Two atoms in a one-dimensional trap with a point barrier

Atoms A and B of masses 4 and 1 move on a continuous line, each in a harmonic trap with ħ = ω = 1, at whose centre sits a fixed point barrier C. Pairs repel by gδ(x − x′), with g(AB) = 5, g(AC) = 10 and g(BC) = 0.5. E is the lowest level of even parity.

Bounds are rounded outwards (lower ones down, upper ones up). Gaps come from the printed numbers.

In mass-scaled coordinates this is a plane oscillator, where a pair of reduced mass μ makes a δ line of strength γ = g√μ: 5√(4/5) = 4.4721 for AB, 10√4 = 20.000 for AC and 0.5√1 = 0.50000 for BC. Each ordering fills a wedge of angle φ, with cos²φ = (4/5) × 4/4² = 1/5 (63.435°) for BAC, cos²φ = (4/5) × 1/1² = 4/5 (26.565°) for ABC and φ = 90° for ACB. Free levels are 1, 3, 3, 3, 5, 5, 5, 5, …, and hard cores on all three pairs give 1 + 180°/90.000° in ACB, so 1 ≤ E ≤ 3.

In the free state with (0, 0) quanta along and across AB, √π V = 4.4721 + 20.000 + 0.50000 ≈ 24.972, so first order estimates 1 + 24.972/√π = 15.089, beyond even the hard-core value.

Weinstein weakens each line by letting it act on only n Hermite modes. With G their free resolvent, each negative eigenvalue of 1/γ + G(ε) is a level lifted above ε. Take ε = 2.31 and the mode exp(−x²/2), which leaves 1.81 for the motion across. On one line G = Γ(−0.655)/2Γ(−0.155) = 0.273706. Between lines √π G = Σⱼ C(2j, j) 4⁻ʲ cos²ʲφ/(2j + 1 − ε):
AB and AC: −1/1.31 + (1/10)/0.69 + (3/200)/2.69 + (1/400)/4.69 + (7/16000)/6.69 + …, so the whole series gives G = −0.345423
AB and BC: −1/1.31 + (2/5)/0.69 + (6/25)/2.69 + (4/25)/4.69 + (14/125)/6.69 + …, so G = −0.010216
AC and BC: −1/1.31, so G = −0.430679.
On AB, AC and BC, 1/γ + G = [[0.223607 + 0.273706, −0.345423, −0.010216], [−0.345423, 0.050000 + 0.273706, −0.430679], [−0.010216, −0.430679, 2.000000 + 0.273706]], with eigenvalues −0.00034, 0.728 and 2.37. Of one free level under 2.31, none can stay, so E ≥ 2.31. At 2.36, [[0.547, −0.323, 0.032], [−0.323, 0.374, −0.415], [0.032, −0.415, 2.324]] lifts zero of one, too few.

Rayleigh–Ritz with polynomials in each wedge's polar coordinates gives upper bounds. Gaps are relative to the shift from 1, about 1.58.
n | trial functions | lower | upper | gap | time
1 | 7 | 2.31 | 2.72 | 26% | 0.14 s
2 | 19 | 2.556 | 2.584 | 1.8% | 0.16 s
4 | 61 | 2.5746 | 2.5789 | 0.27% | 0.21 s
8 | 127 | 2.5776 | 2.5788 | 0.076% | 0.35 s
16 | 271 | 2.57841 | 2.57874 | 0.021% | 0.78 s
32 | 433 | 2.57863 | 2.57874 | 0.0070% | 2.6 s
So 2.57863 ≤ E ≤ 2.57874. Eight modes give 2.177 without AB (whose trial ⟨V⟩ is 0.058), 1.856 without AC (whose trial ⟨V⟩ is 0.031) and 2.427 without BC (whose trial ⟨V⟩ is 0.114).

The same methods enclose the other low levels of this symmetry.
level | free | bounds (lower at n = 8) | all cores hard
second | 3 | [3.606681, 3.606777] | 1 + 180°/63.435° ≈ 3.838 in BAC
third | 3 | [4.208842, 4.208933] | 3 + 180°/90.000° ≈ 5.000 in ACB
fourth | 3 | [4.5389, 4.5423] | 1 + 360°/90.000° ≈ 5.000 in ACB
fifth | 5 | [5.53426, 5.53446] | 3 + 180°/63.435° ≈ 5.838 in BAC
sixth | 5 | [5.63285, 5.63302] | 1 + 360°/63.435° ≈ 6.675 in BAC

Scaling all couplings:
g(AB), g(AC), g(BC) | lower at n = 16 | upper
0.5, 1, 0.05 | 1.79808 | 1.79820
2.5, 5, 0.25 | 2.41358 | 2.41392
10, 20, 1 | 2.70431 | 2.70460
50, 100, 5 | 2.90392 | 2.90411